Randomly cut springs in a harmonic two-leg ladder: the zero-point energy

Atoms of mass 1 on the infinite two-leg ladder have one displacement x each. A site has 2 leg bonds and 1 rung bond. A bond costs ½K(x_i − x_j)², with K = 2 (leg) and 1 (rung), and each site has a tether x². Independently, with probability 1/3, each rung bond is removed.
Bound the quantum ground-state energy per atom, e, with ħ = 1.

Bounds and ranges, including those in percent, are rounded outwards (lower ends down, upper ends up). Gaps and other percentages come from the printed bounds.

Let ξ = 1 or 0 be the factor on a rung bond's stiffness, so that ξ_k = ⟨ξᵏ⟩ = 2/3 for every k ≥ 1. With D the force-constant matrix in mass-weighted coordinates, e = ½ tr √D per atom. This is 1.288452 to 1.288453 if every ξ = 1, and 1.186249 to 1.186250 if every ξ = 0. It is jointly concave in the ξ's and, as a trace norm, jointly convex in their square roots. By Jensen's inequality, the uniform crystal with ξ = 2/3 gives e ≤ 1.2566, and that with ξ = 4/9 = ⟨√ξ⟩² gives e ≥ 1.2341. Raising one ξ lowers D^(−1/2), and with it the slope of e in any other, so e is also concave in the probability. Two pure domains thus give e ≥ 2/3 × 1.288452 + 1/3 × 1.186249 ≥ 1.2543.

At most μ₀ = 1 mode per atom can have ω > 0. The moments μ_k = tr Dᵏ per atom are sums over closed walks on the springs. Staying on one has the weight K(1/m_i + 1/m_j), and stepping to another at the same atom ±K/m (a tether is a spring with one end fixed). Using one rung bond j times brings a factor ξ_j:
μ₁ = 6 + ξ₁ = 20/3
μ₂ = 44 + 12ξ₁ + 2ξ₂ = 160/3
μ₃ = 360 + 132ξ₁ + 36ξ₂ + 4ξ₃ = 1424/3
μ₄ = 3120 + 1440ξ₁ + 496ξ₂ + 32ξ₁² + 96ξ₃ + 8ξ₄ = 40448/9

Now 2e sums ω over the modes, and μ_k sums ω²ᵏ. By Hölder's inequality, e ≤ ½√(μ₀μ₁) ≤ 1.2910 and e ≥ ½√(μ₁³/μ₂) ≥ 1.1785. Polynomials that are nonnegative for ω ≥ 0 and have no odd power beyond ω, summed over the modes, do better:
(ω − 2)²(ω − 3)²(ω² + 10ω + 31) = ω⁶ − 32ω⁴ + 583ω² − 1500ω + 1116 ≥ 0, so 3000e ≤ 1116μ₀ + 583μ₁ − 32μ₂ + μ₃, or e ≤ 1.2569.
ω(ω − 2)²(ω − 3)²(31ω³ + 310ω² + 1111ω + 1500) = 31ω⁸ − 842ω⁶ + 8623ω⁴ − 50004ω² + 54000ω ≥ 0, so 108000e ≥ 50004μ₁ − 8623μ₂ + 842μ₃ − 31μ₄, or e ≥ 1.2390.

Such polynomials with n double roots need the moments up to μ_2n, and the best roots are Gauss nodes. The moments are exact, from an expansion in the fluctuations of ξ with the listed number of terms.
n | μ_2n/μ_(2n−1) | terms | e ≥ | e ≤ | gap/upper bound | seconds from n − 1 to n
2 | 9.47 | 18 | 1.2440 | 1.2567 | 1.0% | 0.002
3 | 10.1 | 42 | 1.25292 | 1.25487 | 0.16% | 0.002
4 | 10.5 | 86 | 1.25438 | 1.25469 | 0.025% | 0.002
5 | 10.7 | 166 | 1.254617 | 1.254666 | 0.0039% | 0.004
6 | 10.9 | 308 | 1.254654 | 1.254663 | 0.00072% | 0.003
In all, 1.254654 ≤ e ≤ 1.254663.

The random mixture lies 0.021% to 0.023% above two pure domains. At other probabilities, with n = 15:
probability | μ₁ | μ₂ | e ≥ | e ≤ | excess over domains
0.1 | 6.9 | 56.6 | 1.278343 | 1.278344 | 0.008% to 0.009%
0.25 | 6.75 | 54.5 | 1.263134 | 1.263135 | 0.018% to 0.019%
0.5 | 6.5 | 51 | 1.237665 | 1.237666 | 0.025% to 0.026%
0.75 | 6.25 | 47.5 | 1.212039 | 1.212040 | 0.019% to 0.020%
0.9 | 6.1 | 45.4 | 1.196585 | 1.196586 | 0.009% to 0.010%